A ring of 14 squares around 1/3 of a flux quantum

A B C D
E F ○ G
H I J K
L M N ·

A flux f = 1/3 threads the hole ○, and the lettered unit squares are field-free, with Neumann walls. Bound the lowest eigenvalue λ₁ of the continuum magnetic Laplacian.

Bounds, including those on the difference between two levels, are rounded outwards (lower ones down, upper ones up). Gaps and that difference come from the printed bounds.

For an upper bound, let ψ have constant modulus, and let its phase change only across the strips from the hole to the outside: C and G of length 1; EF and JN of length 2. They add like resistors, to Σ1/length = 3, so λ₁ ≤ (2π/3)²/(14×3) ≤ 0.105.

From below, split ψ into its means on the squares and a remainder, which costs at least π². That gives 1/λ₁ ≤ 1/a + 1/π², where a is the lowest level of the squares' graph Laplacian, with the phase 2π/3 on IJ and MN. Less 0.0405, that matrix has these Gaussian pivots:

square | neighbours | diagonal | pivot
A | B E | 1.9595 | 1.960
B | A C F | 2.9595 | 2.449
C | B D | 1.9595 | 1.551
D | C G | 1.9595 | 1.315
E | A F H | 2.9595 | 2.301
F | B E I | 2.9595 | 1.668
G | D K | 1.9595 | 1.155
H | E I L | 2.9595 | 2.322
I | F H J M | 3.9595 | 2.550
J | I K N | 2.9595 | 2.567
K | G J | 1.9595 | 0.711
L | H M | 1.9595 | 1.362
M | I L N | 2.9595 | 1.281
N | J M | 1.9595 | 0.00026

All 14 are positive, so a > 0.0405 and λ₁ ≥ 0.0403. On Crouzeix–Raviart triangles of diameter h:

h | edges | Liu's bound | linear Ritz | gap/Ritz | time
1 | 94 | 0.0457 | 0.0595 | 23% | 30 ms
1/2 | 356 | 0.0490 | 0.0546 | 10% | 30 ms
1/4 | 1384 | 0.0504 | 0.0527 | 4.4% | 70 ms
1/8 | 5456 | 0.05111 | 0.05199 | 1.7% | 0.2 s

Given Liu's bound on a higher level, Lehmann–Goerisch with quartic elements encloses two.

f | graph bound | given | λ₁ | λ₂ | strips' bound
1/10 | 0.00400 | λ₃ ≥ 0.619 | 0.005099 to 0.005101 | 0.4275 to 0.4276 | π²/1050 ≤ 0.00940
1/5 | 0.0155 | λ₃ ≥ 0.692 | 0.01995 to 0.01996 | 0.3610 to 0.3611 | 2π²/525 ≤ 0.0376
3/10 | 0.0334 | λ₃ ≥ 0.767 | 0.04283 to 0.04284 | 0.2972 to 0.2973 | 3π²/350 ≤ 0.0846
1/3 | 0.0403 | λ₃ ≥ 0.79 | 0.05154 to 0.05155 | 0.2782 to 0.2783 | 2π²/189 ≤ 0.105
2/5 | 0.0535 | λ₃ ≥ 0.829 | 0.06853 to 0.06854 | 0.2461 to 0.2462 | 8π²/525 ≤ 0.151
9/20 | 0.0610 | λ₃ ≥ 0.849 | 0.07829 to 0.07830 | 0.2299 to 0.2300 | 27π²/1400 ≤ 0.191
1/2 | 0.0638 | λ₃ ≥ 0.856 | 0.08210 to 0.08211 | 0.2239 to 0.2240 | π²/42 ≤ 0.235

At f = 1/2 they avoid crossing by 0.141 to 0.142, and the lower quartic state has these probabilities, in percent and uncertified:

 8.8  6.4  2.1  0.2
 9.9  8.5    ○  0.8
11.1  9.9  7.1  3.6
11.8 10.7  9.1    ·